A particle in a polyomino of 16 squares with three partitions

· A · · ·
B C D E F
G H I J K
L M N O P

A to P are unit squares. Walls of zero thickness stand between C and D, between F and K and between O and P. Bound the lowest eigenvalue λ of the continuum −∇² in the lettered region, with ψ = 0 on its walls. Where is the coarse lower bound's slack?

Bounds are rounded outwards (lower ones down, upper ones up). Gaps come from the printed bounds.

Enlarging the region lowers λ, so the enclosing 5×4 box gives λ ≥ π²(1/25 + 1/16) ≥ 1.011. Rounding it into a disc of the same area 16 also lowers it (Faber–Krahn), so λ ≥ 2.4048²π/16 ≥ 1.135. Along a wall-to-wall chord of length ℓ, the kinetic energy is at least π²/ℓ² per unit probability. Summed over the axis-parallel chords through a point, 1/ℓ² is 1/25 + 1/16 = 41/400 in H; 1/16 + 1/16 = 1/8 in M; 1/25 + 1/9 = 34/225 in G, I and J; 1/16 + 1/9 = 25/144 in L, N and O; 1/9 + 1/9 = 2/9 in D and E; 1/25 + 1/4 = 29/100 in K; and no less in A, B, C, F and P. So λ ≥ 41π²/400 ≥ 1.011.

The inscribed 4×2 rectangle GHIJLMNO gives λ ≤ 5π²/16 ≤ 3.085. A better trial state mixes the normalized ground states of three rectangles, each extended by zero: u₁ on GHIJLMNO (4×2, level 3.085), u₂ on BCGHLM (2×3, level 3.565) and u₃ on DEIJNO (2×3, level 3.565). Where they overlap, (∫uᵢuⱼ, ∫∇uᵢ·∇uⱼ) is (0.486, 0.834) for u₁u₂ and u₁u₃. These are rounded to the safe side, and ψ = 2u₁ + u₂ + u₃ has ∫ψ² ≥ 9.888 and ∫|∇ψ|² ≤ 26.142, so λ ≤ 2.644.

Hersch's method gives each shared edge its own number p, and adds p∫ψ² over that edge to the energy on one side and −p∫ψ² on the other, which changes nothing in total. Each square then separates into intervals with these Robin coefficients at their ends (∞ at walls), and λ is at least the lowest square's level. The table gives each interval's two coefficients and its ground state, with rounded constants and coordinates measured within the square, and adds up the exact levels, each rounded down.

square | x ends: ground state | y ends: ground state | level ≥
A | (∞, ∞): sin(πx) | (−2.8, ∞): sinh(2.78(1−y)) | 9.869 − 7.720 = 2.149
B | (∞, −0.8): sin(0.759x) | (−0.5, ∞): sin(1.17(1−y)) | 0.576 + 1.358 = 1.934
C | (0.8, ∞): sin(1.96(1−x)) | (−1.4, 2.8): sinh(1.33(1−y) + 0.52) | 3.836 − 1.776 = 2.060
D | (∞, 0.3): sin(1.74x) | (−1.3, ∞): sinh(0.978(1−y)) | 3.032 − 0.956 = 2.076
E | (−0.3, 2.8): sin(0.938(1−x) + 0.32) | (−0.6, ∞): sin(1.05(1−y)) | 0.879 + 1.108 = 1.987
F | (−2.8, ∞): sinh(2.78(1−x)) | (∞, ∞): sin(πy) | −7.720 + 9.869 = 2.149
G | (∞, −0.6): sin(1.05x) | (0.5, 0.5): cos(0.960y − 0.48) | 1.108 + 0.921 = 2.029
H | (0.6, −0.1): cos(0.613x − 0.77) | (0.5, 1.4): cos(1.23y − 0.39) | 0.375 + 1.521 = 1.896
I | (0.1, 0.3): cos(0.615x − 0.16) | (0.5, 1.3): cos(1.21y − 0.39) | 0.378 + 1.468 = 1.846
J | (−0.3, 2): sin(0.831(1−x) + 0.39) | (0.8, 0.6): cos(1.12y − 0.62) | 0.689 + 1.244 = 1.933
K | (−2, ∞): sinh(1.92(1−x)) | (2.8, ∞): sin(2.43(1−y)) | −3.668 + 5.892 = 2.224
L | (∞, −0.8): sin(0.759x) | (∞, −0.5): sin(1.17y) | 0.576 + 1.358 = 1.934
M | (0.8, −0.1): cos(0.707x − 0.85) | (∞, −0.5): sin(1.17y) | 0.499 + 1.358 = 1.857
N | (0.1, 0.5): cos(0.734x − 0.14) | (∞, −0.5): sin(1.17y) | 0.538 + 1.358 = 1.896
O | (−0.5, ∞): sin(1.17(1−x)) | (∞, −0.8): sin(0.759y) | 1.358 + 0.576 = 1.934
P | (∞, ∞): sin(πx) | (∞, −2.8): sinh(2.78y) | 9.869 − 7.720 = 2.149

Hence λ ≥ 1.846, set by I. Subdividing tightens this. Each row below uses the optimal p on its grid for the lower bound, and Rayleigh–Ritz with piecewise biquadratic functions for the upper one. Graded parts grow as 1:3:5:… from both ends.

parts per side | numbers p | functions | lower | upper | gap/upper | time
1 | 20 | 41 | 1.914 | 2.207 | 13% | 5 ms
2 equal | 104 | 209 | 1.988 | 2.165 | 8.2% | 10 ms
4 equal | 464 | 929 | 2.047 | 2.144 | 4.5% | 30 ms
8 equal | 1952 | 3905 | 2.082 | 2.134 | 2.4% | 0.2 s
8 graded | 1952 | 3905 | 2.103 | 2.126 | 1.1% | 0.1 s
16 graded | 8000 | 16001 | 2.1165 | 2.1235 | 0.33% | 0.6 s

The certificate's 1.846 closes 72% of the gap between Faber–Krahn's 1.135 and the upper bound 2.1235.

With undivided squares, the best p makes all 16 levels equal, and their Lagrange multipliers act as probabilities. On the best trial state the 16 inequalities have a total slack of 2.1235 − 1.914 ≈ 0.21. The shares, uncertified, are:

square | multiplier | trial probability | slack
I | 25.1% | 24.4% | 29.2%
H | 20.3% | 20.5% | 27.9%
N | 10.4% | 11.5% | 0.2%
J | 11.9% | 11.0% | 13.0%
M | 8.6% | 10.1% | 0.4%
G | 5.0% | 5.9% | 0.8%
O | 3.2% | 3.5% | 1.6%
D | 3.9% | 3.3% | 8.8%
E | 3.9% | 2.9% | 3.1%
C | 3.2% | 2.7% | 9.0%
L | 1.8% | 2.3% | <0.1%
B | 1.7% | 1.5% | 0.7%
K | 0.7% | 0.3% | 3.2%
F | 0.1% | 0.1% | 1.2%
A | 0.1% | <0.1% | 0.2%
P | 0.1% | <0.1% | 0.7%